Effective mass along ∇x from the ground state's density, in a base-centred orthorhombic lattice with space group Amm2

In the infinite continuum, H = −∇² + (∇²√ρ)/√ρ has ground state √ρ, where

ρ = 1 + 0.08 C₁ − 0.3 C₂ − 0.4 C₃
C₁ = cos x
C₂ = cos y sin z
C₃ = cos x cos y cos z

The coordinates are the phases of the reciprocal basis vectors, in which ∇² = ∂x² + 1.5∂y² + 2∂z². For small k along ∇x the lowest band is φ|k|². Bound φ = m/m*, which is also a mean-field condensate's superfluid fraction at this density.

Bounds are rounded outwards (lower ones down, upper ones up). Percentages come from the printed numbers.

For periodic u, the state √ρ exp(iκ(x + u)) has energy κ²J, where J = ⟨ρ|∇(x + u)|²⟩ is a mean over the cell. The best u is exact to order κ², so φ = min J. Subdividing the cell proves 0.41 ≤ ρ ≤ 1.59, so φ ≥ 0.41. By Cauchy–Schwarz, any conserved current also gives a lower bound. A uniform one gives φ ≥ 1/⟨1/ρ⟩ ≥ 0.94, and straight streamlines (Leggett) the mean of each line's harmonic mean, φ ≥ 0.97. At fixed x, ρ averages to 1 + 0.08 cos x, so the best u(x) gives the harmonic mean of that, φ ≤ 0.9968.

Any u has a residual r = ∇·ρ∇(x + u), and correcting it would lower J by exactly ⟨r (−∇·ρ∇)⁻¹ r⟩. Replacing ρ there by its extremes puts the minimum between J − R/0.41 and J − R/1.59, where R = ⟨r (−∇²)⁻¹ r⟩. These ten waves are needed, with −∇²f = tf:

wave | t | mean square
f₁ = sin x | 1 | 1/2
f₂ = sin x cos y cos z | 4.5 | 1/8
f₃ = sin 2x | 4 | 1/2
f₄ = sin x cos y sin z | 4.5 | 1/8
f₅ = sin 2x cos y cos z | 7.5 | 1/8
f₆ = sin x sin 2z | 9 | 1/4
f₇ = sin 2x cos 2y | 10 | 1/4
f₈ = sin 2x cos 2z | 12 | 1/4
f₉ = sin x cos 2y sin 2z | 15 | 1/8
f₁₀ = sin 2x cos 2y cos 2z | 18 | 1/8

∇x·∇C₁ = −f₁, ∇x·∇C₂ = 0 and ∇x·∇C₃ = −f₂. So u = 0 has r = −0.08 f₁ + 0.4 f₂ and R = 0.08²×(1/2)/1 + 0.4²×(1/8)/4.5 ≈ 0.007644, giving 0.9813 ≤ φ ≤ 0.9952. Next vary u in f₁ and f₂.

−∇·(C₁∇f₁) = f₃
−∇·(C₂∇f₁) = f₄
−∇·(C₃∇f₁) = f₅
−∇·(C₁∇f₂) = (11/4) f₅
−∇·(C₂∇f₂) = (5/4) f₆ + 2 f₉
−∇·(C₃∇f₂) = (1/4) f₃ + (5/8) f₇ + (3/4) f₈ + (9/8) f₁₀

With coefficients c₁ and c₂, J = 1 + 0.08 c₁ − 0.1 c₂ + 0.5 c₁² + 0.5625 c₂². Near its minimum, u = −0.08 f₁ + 0.089 f₂ has J ≈ 0.992356 and
r = −0.0005 f₂ + 0.0153 f₃ − 0.024 f₄ − 0.05158 f₅ + 0.033375 f₆ + 0.02225 f₇ + 0.0267 f₈ + 0.0534 f₉ + 0.04005 f₁₀.
Then R ≈ 0.000183 (its largest parts being 24% from f₅, 17% from f₆ and 16% from f₃), so 0.99190 ≤ φ ≤ 0.99225. The best u has the symmetry of ∇x·∇ρ, and all such waves up to a cutoff give:

symmetrized waves in u | J ≤ | φ ≥ | φ ≤ | width/(1 − φ) | time
4 with t ≤ 4.5 | 0.99232 | 0.99196 | 0.99223 | 3.4% | 1 ms
10 with t ≤ 9 | 0.99224 | 0.99206 | 0.99219 | 1.7% | 1 ms
23 with t ≤ 17 | 0.992174 | 0.992137 | 0.992165 | 0.36% | 1 ms
52 with t ≤ 31.5 | 0.99215793 | 0.99215675 | 0.99215763 | 0.011% | 2 ms
116 with t ≤ 52.5 | 0.99215738 | 0.99215735 | 0.99215737 | 0.00026% | 3 ms

So 1.00790462 ≤ m*/m ≤ 1.00790465. Second order in ρ − 1 gives 1 − 0.007644, which is provably too high, by about 2.5% of 1 − φ. Along ∇y, φ lies in [0.98327, 0.98328], so that direction is heavier. Along ∇z, φ lies in [0.97754, 0.97755], so that direction is heavier.

Changing the modulation gives:

ρ | second order | certified φ
1 + 0.04 C₁ − 0.15 C₂ − 0.2 C₃ | 0.99809 | [0.99807, 0.99808]
1 − 0.3 C₂ − 0.4 C₃ | 0.99556 | [0.99544, 0.99545]
1 + 0.08 C₁ − 0.4 C₃ | 0.99236 | [0.99223, 0.99224]
1 + 0.08 C₁ − 0.3 C₂ | 0.99680 | [0.99677, 0.99678]